A one-dimensional cluster A₂BC with contact forces

The real line holds two bosons A of mass 1, one particle B of mass 5 and one particle C of mass 1. H = Σpᵢ²/2mᵢ + Σgᵢⱼδ(xᵢ − xⱼ) over six pairs (ħ = 1), where g(AA) = −2, g(AB) = 0, g(AC) = −1 and g(BC) = −1. Is A₂BC stable, and where is the bottom E of its spectrum?

Decimal bounds, including those on the margin of stability, are rounded outwards (lower ones down, upper ones up). Percentages come from the printed bounds.

A pair of reduced mass μ has the cusp exp(−κ|x|), with κ = −μg: κ(AA) = 2 × 1/2 = 1, κ(AB) = 0 × 5/6 = 0, κ(AC) = 1 × 1/2 = 1/2 and κ(BC) = 1 × 5/6 = 5/6. So A₂ is bound at −½ × 1 × 2 = −1, AC is bound at −½ × 1/2 × 1 = −1/4 and BC is bound at −½ × 5/6 × 1 = −5/12.

Hall–Post: the internal kinetic energy is the sum of the pairs' relative ones with weights (mᵢ + mⱼ)/8, and each weight divides that pair's energy. That gives E ≥ −1/(1/4) − 2 × (1/4)/(1/4) − (5/12)/(3/4) = −59/9 ≥ −6.5556.

Barta: E is at least the least Hψ/ψ of any positive ψ. The product ψ of the six cusps cancels every δ, and decays in each gap at the rate a = Σκ of the pairs spanning it. With vᵢ = −∂ᵢ ln ψ/mᵢ, the six orderings up to reflection have
ordering | a | v | Hψ/ψ = −Σ½mv² | probability
AABC | 3/2, 1, 11/6 | −3/2, 1/2, −1/6, 11/6 | −9/8 − 1/8 − 5/72 − 121/72 = −3 | 15/88
AACB | 3/2, 1, 5/6 | −3/2, 1/2, 1/6, 1/6 | −9/8 − 1/8 − 1/72 − 5/72 = −4/3 | 3/8
ABAC | 3/2, 7/3, 11/6 | −3/2, −1/6, 1/2, 11/6 | −9/8 − 5/72 − 1/8 − 121/72 = −3 | 45/616
ABCA | 3/2, 7/3, 3/2 | −3/2, −1/6, 5/6, 3/2 | −9/8 − 5/72 − 25/72 − 9/8 = −8/3 | 5/56
ACAB | 3/2, 7/3, 5/6 | −3/2, −5/6, 3/2, 1/6 | −9/8 − 25/72 − 9/8 − 5/72 = −8/3 | 9/56
BAAC | 5/6, 7/3, 11/6 | −1/6, −3/2, 1/2, 11/6 | −5/72 − 9/8 − 1/8 − 121/72 = −3 | 81/616
The least value, in AABC, ABAC and BAAC, proves E ≥ −3. The probabilities go as 1/Πa, and averaging gives E ≤ −55/24 ≤ −2.2916.

The v need not be a gradient. Squaring ∂ᵢ + mᵢvᵢ proves E ≥ −max Σ½mv² whenever the separation speeds of two neighbours, before and after their exchange, add up to at least −2g: 4 for AA, 0 for AB, 2 for AC and 2 for BC. The optimum rounds to this, with v reversed and negated in mirror images.
ordering | v | Σ½mv²
AABC | −1.51, 0.49, −0.11, 1.54 | 2.47615
AACB | −2.04, −0.04, 0.05, 0.4 | 2.48285
ABAC | −1.34, −0.16, 0.44, 1.68 | 2.4698
ABCA | −1.31, −0.21, 0.79, 1.55 | 2.4816
ACAB | −1.66, −0.62, 1.29, 0.19 | 2.4923
BAAC | −0.18, −1.36, 0.64, 1.6 | 2.4906
In AABC, for instance, AA has 2 × 2 = 4, AB has −0.6 + 0.6 = 0 with ABAC and BC has 1.65 + 0.35 = 2 with AACB. Hence E ≥ −2.4923.

For an upper bound, let the rate in a gap depend freely on the two groups that it separates: a = 1.6 for A–ABC, 1.2 for B–A₂C, 1.7 for C–A₂B, 1.4 for A₂–BC and 2.4 for AB–AC.
ordering | probability | v | Σ½mv² | contacts Σga
AABC | 0.1914 | −1.6, 0.2, −0.06, 1.7 | 2.754 | −3.2 − 1.7 = −4.9
AACB | 0.2712 | −1.6, 0.2, 0.2, 0.24 | 1.464 | −3.2 − 1.4 − 1.2 = −5.8
ABAC | 0.1117 | −1.6, −0.16, 0.7, 1.7 | 3.034 | −1.7
ABCA | 0.1186 | −1.6, −0.16, 0.8, 1.6 | 2.944 | −2.4 − 1.6 = −4
ACAB | 0.1582 | −1.6, −0.8, 1.2, 0.24 | 2.464 | −1.6 − 2.4 = −4
BAAC | 0.1489 | −0.24, −1.2, 0.7, 1.7 | 2.554 | −4.8 − 1.7 = −6.5
The unrounded entries give E ≤ −2.3934, and sums of 3, 8 and 24 such functions, with identical particles told apart and then symmetrized, give −2.4115, −2.4229 and −2.4279 (1.4 s).

Against E ≤ −2.4279, relative gaps are 170% for Hall–Post, 24% for Barta and 2.2% for the unrounded v, whose bound is −2.4825 (20 ms). Uncertified, the optimum's multipliers (and the trial state) give probability 0.183 (0.232) to AACB, 0.238 (0.208) to AABC and 0.174 (0.155) to BAAC, the trial state's three likeliest orderings, while ⟨δ⟩ is 1.12 (1.11) for AA, 0.56 (0.63) for AB, 0.85 (0.83) for AC and 1.03 (0.98) for BC.

The same bound on the fragments gives thresholds of at least −1.8832 for B + A₂C, −17/12 for A₂ + BC, at least −1.0001 for C + A₂B, at least −0.7515 for A + ABC and −1/4 for AB + AC. So A₂BC is stable, by at least 0.5447, or about 22% of |E|.